Charge transfer with five strictly correlated electrons on 9 sites of a triangular lattice

A finite lattice model has five electrons, at most one per site. Along two unit vectors at 60°, the sites are A (1,0), B (0,1), C (1,1), D (2,1), E (6,0), F (7,0), G (8,0), H (7,1), J (7,2):

   A         E F G
  B C D         H
                 J

The gate-screened pair energy 120(1/r − 1/√(r² + 16)) is rounded to w = 91, 42, 33, 20, 11, 6, 5, 4, 3, 3, 2, 2, 2 at squared distances r² = 1, 3, 4, 7, 13, 21, 25, 31, 36, 43, 49, 52, 57. For 0 ≤ x ≤ 0.8 the mean occupations are ρ = A 0.2, B 0.1 + x, C 0.2, D 0.2 + x, E 0.7, F 1 − x, G 0.9, H 1 − x, J 0.7. A plan is a mixture of configurations (lists of occupied sites) with these means, and V(x) is the least mean repulsion of any plan.

The pair energies are
   B  C  D  E  F  G  H  J
A 91 91 42  5  3  2  3  2
B    91 33  4  3  2  2  2
C       91  6  4  3  3  3
D          11  6  4  5  4
E             91 33 42 20
F                91 91 33
G                   91 42
H                      91

Lower bounds. For a potential u on the sites, let c be the least of repulsion minus summed u over the 126 configurations. Averaging over a plan gives V(x) ≥ c + Σ u_i ρ_i(x), a line of slope u_B + u_D − u_F − u_H. Each u below is optimal at the stated x, and a configuration that attains c is in brackets.
1. At x = 0, u = (2, 0, 5, 11, 178, 296, 246, 305, 175) has c = 452 − 1027 = −575 (AEFGH) and Σuρ = 1073.1 − 590x, so V ≥ 498.1 − 590x.
2. At x = 0.8, u = (58, 48, 108, 66, 10, 74, 70, 72, 0) has c = 277 − 316 = −39 (ABDFG) and Σuρ = 267.2 − 32x, so V ≥ 228.2 − 32x.
3. Lines 1 and 2 cross at x ≈ 0.48, where u = (9, 0, 13, 22, 115, 180, 138, 188, 116) has c = 229 − 465 = −236 (ADFGJ) and Σuρ = 662.7 − 346x, so V ≥ 426.7 − 346x.
4. Lines 1 and 3 cross at x ≈ 0.29, where u = (1, 0, 5, 14, 136, 251, 201, 259, 130) has c = 322 − 719 = −397 (AEFGJ) and Σuρ = 881.1 − 496x, so V ≥ 484.1 − 496x.
5. Lines 2 and 3 cross at x ≈ 0.63, where u = (9, 0, 61, 18, 63, 128, 77, 127, 55) has c = 258 − 316 = −58 (ACEFJ) and Σuρ = 424.5 − 237x, so V ≥ 366.5 − 237x.
6. Lines 1 and 4 cross at x ≈ 0.15, where u = (2, 0, 5, 14, 181, 296, 246, 305, 175) has c = 452 − 1030 = −578 (AEFGH) and Σuρ = 1075.8 − 587x, so V ≥ 497.8 − 587x.
7. Lines 3 and 4 cross at x ≈ 0.38, where u = (1, 0, 5, 14, 115, 216, 174, 224, 116) has c = 322 − 622 = −300 (AEFGJ) and Σuρ = 762.3 − 426x, so V ≥ 462.3 − 426x.
8. Lines 3 and 5 cross at x ≈ 0.55, where u = (39, 30, 43, 0, 93, 158, 116, 166, 94) has c = 279 − 457 = −178 (ACEGH) and Σuρ = 578.7 − 294x, so V ≥ 400.7 − 294x.
9. Lines 2 and 5 cross at x ≈ 0.67, where u = (9, 0, 61, 18, 10, 75, 24, 74, 2) has c = 258 − 157 = 101 (ACEFJ) and Σuρ = 196.6 − 131x, so V ≥ 297.6 − 131x.
10. Lines 4 and 6 cross at x ≈ 0.15, where u = (2, 0, 5, 14, 136, 251, 201, 260, 130) has c = 452 − 850 = −398 (AEFGH) and Σuρ = 882.3 − 497x, so V ≥ 484.3 − 497x.
11. Lines 4 and 7 cross at x ≈ 0.31, where u = (1, 0, 5, 14, 123, 224, 174, 232, 116) has c = 322 − 638 = −316 (AEFGJ) and Σuρ = 783.9 − 442x, so V ≥ 467.9 − 442x.
12. Lines 3 and 7 cross at x ≈ 0.45, where u = (9, 0, 13, 22, 115, 216, 174, 224, 116) has c = 229 − 537 = −308 (ADFGJ) and Σuρ = 767.1 − 418x, so V ≥ 459.1 − 418x.
13. Lines 2 and 9 cross at x ≈ 0.70, where u = (57, 48, 107, 64, 9, 74, 70, 72, 0) has c = 277 − 313 = −36 (ABDFG) and Σuρ = 265.7 − 34x, so V ≥ 229.7 − 34x.

Upper bounds. At both ends, and wherever the highest line changes, a plan attains it:
x = 0: 0.3 EFGHJ + 0.2 DFGHJ + 0.1 AEFGH + 0.1 AEFHJ + 0.1 BEFGH + 0.1 CEFGH + 0.1 CFGHJ costs 0.3·625 + 0.2·458 + 0.1·452 + 0.1·381 + 0.1·450 + 0.1·455 + 0.1·452 = 498.1.
Lines 1 and 6, x = 0.3/3 = 0.1: 0.3 DFGHJ + 0.2 CEFGH + 0.1 AEFGJ + 0.1 AEFHJ + 0.1 BEFGH + 0.1 BEGHJ + 0.1 EFGHJ costs 0.3·458 + 0.2·455 + 0.1·322 + 0.1·381 + 0.1·450 + 0.1·329 + 0.1·625 = 439.1.
Lines 6 and 10, x = 13.5/90 = 0.15: 0.3 DFGHJ + 0.15 AEFGJ + 0.15 BEFGH + 0.15 CEFGH + 0.1 BEGHJ + 0.05 AEFHJ + 0.05 CEFHJ + 0.05 DEGHJ costs 0.3·458 + 0.15·322 + 0.15·450 + 0.15·455 + 0.1·329 + 0.05·381 + 0.05·384 + 0.05·343 = 409.75.
Lines 10 and 4, x = 0.2: 0.2 AEFGJ + 0.2 DFGHJ + 0.1 BDFGH + 0.1 BEFGH + 0.1 BEGHJ + 0.1 CEFGH + 0.1 CEFHJ + 0.1 DEGHJ costs 0.2·322 + 0.2·458 + 0.1·328 + 0.1·450 + 0.1·329 + 0.1·455 + 0.1·384 + 0.1·343 = 384.9.
Lines 4 and 11, x = 16.2/54 = 0.3: 0.3 BDFGH + 0.2 AEFGJ + 0.1 BEGHJ + 0.1 CEFHJ + 0.1 CEGHJ + 0.1 DEFGJ + 0.1 DEGHJ costs 0.3·328 + 0.2·322 + 0.1·329 + 0.1·384 + 0.1·334 + 0.1·335 + 0.1·343 = 335.3.
Lines 11 and 7, x = 5.6/16 = 0.35: 0.2 AEFGJ + 0.2 BDFGH + 0.2 CEGHJ + 0.15 DEFGJ + 0.1 BDEGH + 0.1 BDFHJ + 0.05 BEGHJ costs 0.2·322 + 0.2·328 + 0.2·334 + 0.15·335 + 0.1·227 + 0.1·270 + 0.05·329 = 313.2.
Lines 7 and 12, x = 3.2/8 = 0.4: 0.2 AEFGJ + 0.2 BDEGH + 0.2 CEGHJ + 0.1 BDFGH + 0.1 BDFGJ + 0.1 BDFHJ + 0.1 DEFGJ costs 0.2·322 + 0.2·227 + 0.2·334 + 0.1·328 + 0.1·220 + 0.1·270 + 0.1·335 = 291.9.
Lines 12 and 3, x = 32.4/72 = 0.45: 0.3 BDEGH + 0.15 AEFGJ + 0.15 BDFGJ + 0.15 CEGHJ + 0.1 BDFHJ + 0.05 ADFGJ + 0.05 CEFGJ + 0.05 DEFGJ costs 0.3·227 + 0.15·322 + 0.15·220 + 0.15·334 + 0.1·270 + 0.05·229 + 0.05·326 + 0.05·335 = 271.
Lines 3 and 8, x = 26/52 = 0.5: 0.3 BDEGH + 0.1 ADFGJ + 0.1 AEFGJ + 0.1 BDEGJ + 0.1 BDFGJ + 0.1 BDFHJ + 0.1 CEFGJ + 0.1 CEGHJ costs 0.3·227 + 0.1·229 + 0.1·322 + 0.1·155 + 0.1·220 + 0.1·270 + 0.1·326 + 0.1·334 = 253.7.
Lines 8 and 5, x = 34.2/57 = 0.6: 0.3 BDEGJ + 0.2 BDEGH + 0.1 ACEGH + 0.1 ADFGJ + 0.1 BDFGJ + 0.1 BDFHJ + 0.1 CEFGJ costs 0.3·155 + 0.2·227 + 0.1·279 + 0.1·229 + 0.1·220 + 0.1·270 + 0.1·326 = 224.3.
Lines 5 and 9, x = 68.9/106 = 0.65: 0.35 BDEGJ + 0.2 BDEGH + 0.15 BDFGJ + 0.1 ACEGH + 0.05 ACEFJ + 0.05 ADFGJ + 0.05 BDFHJ + 0.05 CDFGJ costs 0.35·155 + 0.2·227 + 0.15·220 + 0.1·279 + 0.05·258 + 0.05·229 + 0.05·270 + 0.05·281 = 212.45.
Lines 9 and 13, x = 67.9/97 = 0.7: 0.5 BDEGJ + 0.1 ACEGH + 0.1 ADFGJ + 0.1 BCDFH + 0.1 BDEGH + 0.1 BDFGJ costs 0.5·155 + 0.1·279 + 0.1·229 + 0.1·329 + 0.1·227 + 0.1·220 = 205.9.
Lines 13 and 2, x = 1.5/2 = 0.75: 0.6 BDEGJ + 0.1 ADFGJ + 0.1 BCDFH + 0.05 ABDFG + 0.05 ACEGH + 0.05 BCDGH + 0.05 BDEGH costs 0.6·155 + 0.1·229 + 0.1·329 + 0.05·277 + 0.05·279 + 0.05·325 + 0.05·227 = 204.2.
x = 0.8: 0.7 BDEGJ + 0.1 ABDGH + 0.1 ACDFG + 0.1 BCDFH costs 0.7·155 + 0.1·275 + 0.1·337 + 0.1·329 = 202.6.
Mixing neighbouring plans attains it in between, so V is exact throughout. Its greatest sag below its end-to-end chord is 60.88, and relative to that the largest gap was 77% with 2 lines, 22% with 3, 14% with 4, 8.2% with 5 or 6, 4.5% with 7, 4.3% with 8, 1.0% with 9 or 10, 0.59% with 11 and 0.16% with 12.

At a kink two potentials are optimal, so their difference stops a combination of counts n from fluctuating:
x | slope | in every optimal plan
0.1 | −590 → −587 | n(DE) = 1
0.15 | −587 → −497 | n(ABCD) = 1
0.2 | −497 → −496 | n(AH) = 1
0.3 | −496 → −442 | 27n(FGH) + 14n(J) + 13n(E) = 81, and also n(EFGH) = 3
0.35 | −442 → −426 | n(EFH) = 2
0.4 | −426 → −418 | n(ACD) = 1
0.45 | −418 → −346 | n(FGH) = 2
0.5 | −346 → −294 | n(ABC) = 1
0.6 | −294 → −237 | 16n(CD) − 3n(GHJ) = 10
0.65 | −237 → −131 | n(ABCD) = 2
0.7 | −131 → −34 | 2n(AB) − 47n(EF) − 48n(HJ) = −93, and also n(AB) = 1
0.75 | −34 → −32 | 2n(D) + n(ACE) = 3
For any bias b between −237 and −131, V(x) − bx is least at x = 0.65.